One electron in He₃H⁶⁺, with neighbouring nuclei 0.5 bohr apart

Nuclei of charges 1, 2, 2 and 2 are fixed with the last three 0.5 bohr from the first, along x, −x and y. In atomic units and in the continuum, an electron has h = −∇²/2 − Σ Zₖ/rₖ. Bound its lowest level E.

Final and intermediate bounds are rounded outwards (lower ones down, upper ones up), with their coefficients and those of P rounded in the safe direction and distances between nuclei down. Gaps come from the printed bounds.

1. The united atom. With kinetic shares 1/7, 2/7, 2/7, 2/7, h is an average of atoms of charge 7, so E ≥ −7²/2 = −24.5.

2. One function on each nucleus. With K = (κ² − ∇²)/2, each 1/rₖ is K/κ on e^(−κrₖ) and at most K/(2κ) on its K-orthogonal complement (Coulomb Sturmians). In K's inner product their normalized overlap is S = (1 + κd)e^(−κd) at distance d. So h's nth level is at least −κ²/2 if Σ Zₖ + λₙ ≤ 2κ, where λₙ is the nth largest eigenvalue of SₖₗZₗ.
At κ = 4.88, S is at most 0.2999 (d = 0.5), 0.1412 (d = 0.5√2) and 0.0447 (d = 1), and λ₁ is at most the largest row sum with the weights 0.92, 0.84, 0.84, 1:
nucleus 1: 1 + (5.36·0.2999)/0.92 ≤ 2.748
nuclei 2 and 3: 2 + (0.92·0.2999 + 2·0.1412 + 1.68·0.0447)/0.84 ≤ 2.755
nucleus 4: 2 + 0.92·0.2999 + 3.36·0.1412 ≤ 2.751
As 7 + 2.755 ≤ 2·4.88, E ≥ −4.88²/2 ≥ −11.91.

3. Sharing between pairs of nuclei. Take a charge 1 from each end of 1–4, a charge 3/2 from each end of 2–3 and a charge 1/2 from each end of 2–4, 3–4, and share the kinetic energy in proportion to charge. That makes h an average of diatomics h′ with charges 7/2 and 7/2. Rounding a length down only lowers the lowest level of h′ (Lieb and Simon). Let R be a diatomic's length, and r₁ and r₂ the distances to its ends. Put ξ = (r₁ + r₂)/R, η = (r₂ − r₁)/R, x = η² and ψ = (ξ + c)^σ·e^(−pξ)P(x), with σ = 7R/(2p) − 1. Then h′ψ/ψ + 2p²/R² = (GP/P − f)/(2r₁r₂), where y = 1/(ξ + c),
f = σ[2pc + σ + 1 − 2(p(c² − 1) + cσ)y + (σ − 1)(c² − 1)y²] and GP = (1 − x)(p²P − 2P′ − 4xP″) + 4xP′.
By Barta's inequality, P > 0 and GP ≥ P·max f prove that h′ is at least −2p²/R². P comes from the power series, and a polynomial is nonnegative on [0, 1] if its coefficients' running sums are.
R = 0.5, p = 1.35: σ = 3.5/2.7 − 1 ≈ 0.29630, and c = 0.9 gives f ≤ 1.105 − 0.006y + 0.040y² ≤ 1.113 for 0 < y ≤ 1/1.9. P = 1 + 0.35x + 0.04x² has GP − 1.113P = 0.0095 + 0.045825x + 0.190505x² − 0.0729x³, with running sums 0.0095, 0.055325, 0.24583, 0.17293. So h′ ≥ −2·1.35²/0.5² ≥ −14.58.
R = 1, p = 2.28: σ = 7/4.56 − 1 ≈ 0.53509, and c = 0.89 gives f ≤ 2.994 − 0.002y + 0.052y² ≤ 3.008 for 0 < y ≤ 1/1.89. P = 1 + 1.095x + 0.314x² + 0.042x³ has GP − 3.008P = 0.0004 + 0.002088x + 0.0155376x² + 0.2236992x³ − 0.2183328x⁴, with running sums 0.0004, 0.002488, 0.0180256, 0.2417248, 0.023392. So h′ ≥ −2·2.28²/1² ≥ −10.40.
R = 0.707, p = 1.76: σ = 4.949/3.52 − 1 ≈ 0.40597, and c = 0.9 gives f ≤ 1.857 − 0.025y + 0.046y² ≤ 1.857 for 0 < y ≤ 1/1.9. P = 1 + 0.6x + 0.1x² has GP − 1.857P = 0.0406 + 0.04676x + 0.2655x² − 0.30976x³, with running sums 0.0406, 0.08736, 0.35286, 0.0431. So h′ ≥ −2·1.76²/0.707² ≥ −12.40.
Hence E ≥ −(2/7)·14.58 − (3/7)·10.40 − (2/7)·12.40 = −2129/175 ≥ −12.17.

4. A trial state. Put (3 + 3s + s²)e^(−s) at the centre of charge, with s = 5.2r. Its kinetic energy is (3/22)·5.2², and its potential is 5.2·v(s), with v = 1/s − (1/s + 148/99 + 98s/99 + 4s²/11 + 2s³/27 + 2s⁴/297)e^(−2s).
Charge 1 at distance 0.5·2/7: s ≤ 0.74286 and v ≥ 0.48389.
Charge 2 at distance 0.5·5/7: s ≤ 1.8572 and v ≥ 0.40000.
Charge 4 at distance 0.5√(53/49): s ≤ 2.7041 and v ≥ 0.32937.
So E ≤ (3/22)·5.2² − 5.2·(0.48389 + 2·0.40000 + 4·0.32937) ≤ −9.83.

Result: −11.91 ≤ E ≤ −9.83. Relative to the trial state's total binding, 9.83, the gaps are 149% (united atom), 21.2% (Sturmians) and 23.8% (pairs of nuclei). A Gaussian basis gives −10.18 (uncertified), 1.73 above the lower bound and 0.35 below the upper. The nuclei repel by 6/0.5 + 8/(0.5√2) + 4 ≥ 27.31, so the total is at least 15.4, above the −2 of separated nuclei.

Second case. Nuclei of charges 1, 2, 2 and 2 are fixed with the last three 0.8 bohr from the first, along x, −x and y.

1. The united atom. As in the last case.

2. One function on each nucleus.
At κ = 4.59, S is at most 0.1188 (d = 0.8), 0.0345 (d = 0.8√2) and 0.0054 (d = 1.6), and λ₁ is at most the largest row sum with the weights 0.53, 0.81, 0.81, 1:
nucleus 1: 1 + (5.24·0.1188)/0.53 ≤ 2.175
nuclei 2 and 3: 2 + (0.53·0.1188 + 2·0.0345 + 1.62·0.0054)/0.81 ≤ 2.174
nucleus 4: 2 + 0.53·0.1188 + 3.24·0.0345 ≤ 2.175
As 7 + 2.175 ≤ 2·4.59, E ≥ −4.59²/2 ≥ −10.535.

3. Sharing between pairs of nuclei. Take a charge 1 from each end of 1–4, a charge 3/2 from each end of 2–3 and a charge 1/2 from each end of 2–4, 3–4, and share the kinetic energy in proportion to charge. That makes h an average of diatomics h′ with charges 7/2 and 7/2. Rounding a length down only lowers the lowest level of h′ (Lieb and Simon).
R = 0.8, p = 1.93: σ = 5.6/3.86 − 1 ≈ 0.45078, and c = 0.9 gives f ≤ 2.220 − 0.035y + 0.048y² ≤ 2.22 for 0 < y ≤ 1/1.9. P = 1 + 0.752x + 0.159x² has GP − 2.22P = 0.0009 + 0.0107848x + 0.6181543x² − 0.5922591x³, with running sums 0.0009, 0.0116848, 0.6298391, 0.03758. So h′ ≥ −2·1.93²/0.8² ≥ −11.641.
R = 1.6, p = 3.31: σ = 11.2/6.62 − 1 ≈ 0.69184, and c = 0.9 gives f ≤ 5.293 + 0.009y + 0.041y² ≤ 5.310 for 0 < y ≤ 1/1.9. P = 1 + 2.82x + 1.82x² + 0.52x³ + 0.09x⁴ has GP − 5.310P = 0.0061 + 0.045902x + 0.1797x² − 0.20413x³ + 1.290977x⁴ − 0.986049x⁵, with running sums 0.0061, 0.052002, 0.231702, 0.027572, 1.318549, 0.3325. So h′ ≥ −2·3.31²/1.6² ≥ −8.560.
R = 1.13, p = 2.51: σ = 7.91/5.02 − 1 ≈ 0.57570, and c = 0.896 gives f ≤ 3.497 − 0.024y + 0.049y² ≤ 3.498 for 0 < y ≤ 1/1.896. P = 1 + 1.4x + 0.5x² + 0.08x³ has GP − 3.498P = 0.0021 + 0.02284x + 0.18091x² + 0.434118x³ − 0.504008x⁴, with running sums 0.0021, 0.02494, 0.20585, 0.639968, 0.13596. So h′ ≥ −2·2.51²/1.13² ≥ −9.868.
Hence E ≥ −(2/7)·11.641 − (3/7)·8.560 − (2/7)·9.868 = −9.814.

4. A trial state. Put (3 + 3s + s²)e^(−s) at the centre of charge, with s = 3.9r. Its kinetic energy is (3/22)·3.9², and its potential is 3.9·v(s), with v = 1/s − (1/s + 148/99 + 98s/99 + 4s²/11 + 2s³/27 + 2s⁴/297)e^(−2s).
Charge 1 at distance 0.8·2/7: s ≤ 0.89143 and v ≥ 0.47525.
Charge 2 at distance 0.8·5/7: s ≤ 2.2286 and v ≥ 0.36822.
Charge 4 at distance 0.8√(53/49): s ≤ 3.2449 and v ≥ 0.28976.
So E ≤ (3/22)·3.9² − 3.9·(0.47525 + 2·0.36822 + 4·0.28976) ≤ −7.171.

Result: −9.814 ≤ E ≤ −7.171. Relative to the trial state's total binding, 7.171, the gaps are 242% (united atom), 46.9% (Sturmians) and 36.9% (pairs of nuclei). A Gaussian basis gives −7.538 (uncertified). The nuclei repel by 6/0.8 + 8/(0.8√2) + 4/1.6 ≥ 17.071, so the total is at least 7.257, above the −2 of separated nuclei.

Third case. Nuclei of charges 1, 2, 2 and 2 are fixed with the last three 1.65 bohr from the first, along x, −x and y.

1. The united atom. As in the last case.

2. One function on each nucleus.
At κ = 4.52, S is at most 0.0049 (d = 1.65), 0.0004 (d = 1.65√2) and 0.0001 (d = 3.3), and λ₁ is at most the largest row sum with the weights 0.024, 0.73, 0.73, 1:
nucleus 1: 1 + (4.92·0.0049)/0.024 ≤ 2.005
nuclei 2 and 3: 2 + (0.024·0.0049 + 2·0.0004 + 1.46·0.0001)/0.73 ≤ 2.002
nucleus 4: 2 + 0.024·0.0049 + 2.92·0.0004 ≤ 2.002
As 7 + 2.005 ≤ 2·4.52, E ≥ −4.52²/2 ≥ −10.216.

3. A ball around each nucleus. For any vector field F, −∇² ≥ div F − F². Take F outward, of size Z(1 − x²) with x = r/a, in disjoint balls of radius a, and zero outside. In a ball that leaves the potential −W, with W ≤ Z²(1 − x²)²/2 + 2Zx/a + Σ Zₖ/(dₖ − ax), summed over the other nuclei at distances dₖ. That sum is convex, so it lies below its chord. The resulting quartic is convex for x ≥ 0.6, and below that x² − x⁴/2 ≥ 0.82x². Outside the balls the attraction is harmonic, so it peaks on a surface, where it's below W. Hence E ≥ −max W.
Nucleus 1, a = 0.5775: the chord runs from 6/1.65 ≤ 3.637 to 6/1.0725 ≤ 5.595, so
W ≤ 4.137 + 5.422x − x² + x⁴/2 ≤ max(4.137 + 0.6·5.422 − 0.36·0.82, 9.059) = 9.059.
Nuclei 2 and 3, a = 1.0725: the chord runs from 1/1.65 + 2/2.333 + 2/3.3 ≤ 2.070 to 1/0.5775 + 2/1.2605 + 2/2.2275 ≤ 4.217, so
W ≤ 4.07 + 5.877x − 4x² + 2x⁴ ≤ max(4.07 + 0.6·5.877 − 0.36·3.28, 7.947) = 7.947.
Nucleus 4, a = 1.0725: the chord runs from 1/1.65 + 4/2.333 ≤ 2.321 to 1/0.5775 + 4/1.2605 ≤ 4.905, so
W ≤ 4.321 + 6.314x − 4x² + 2x⁴ ≤ max(4.321 + 0.6·6.314 − 0.36·3.28, 8.635) = 8.635.
So E ≥ −9.059.

4. A trial state. Put e^(−s) at nucleus 4, with s = 2r. Its kinetic energy is (1/2)·2², and its potential is 2·v(s), with v = 1/s − (1/s + 1)e^(−2s).
Charge 2 at the centre: v = 1.
Charge 1 at distance 1.65: s = 3.3 and v ≥ 0.30125.
Charge 4 at distance 1.65√2: s ≤ 4.6670 and v ≥ 0.21416.
So E ≤ (1/2)·2² − 2·(2 + 0.30125 + 4·0.21416) ≤ −4.315.

Result: −9.059 ≤ E ≤ −4.315. Relative to the trial state's total binding, 4.315, the gaps are 468% (united atom), 137% (Sturmians) and 110% (balls). A Gaussian basis gives −4.566 (uncertified). The nuclei repel by 6/1.65 + 8/(1.65√2) + 4/3.3 ≥ 8.276, so the total is at least −0.783, above the −2 of separated nuclei.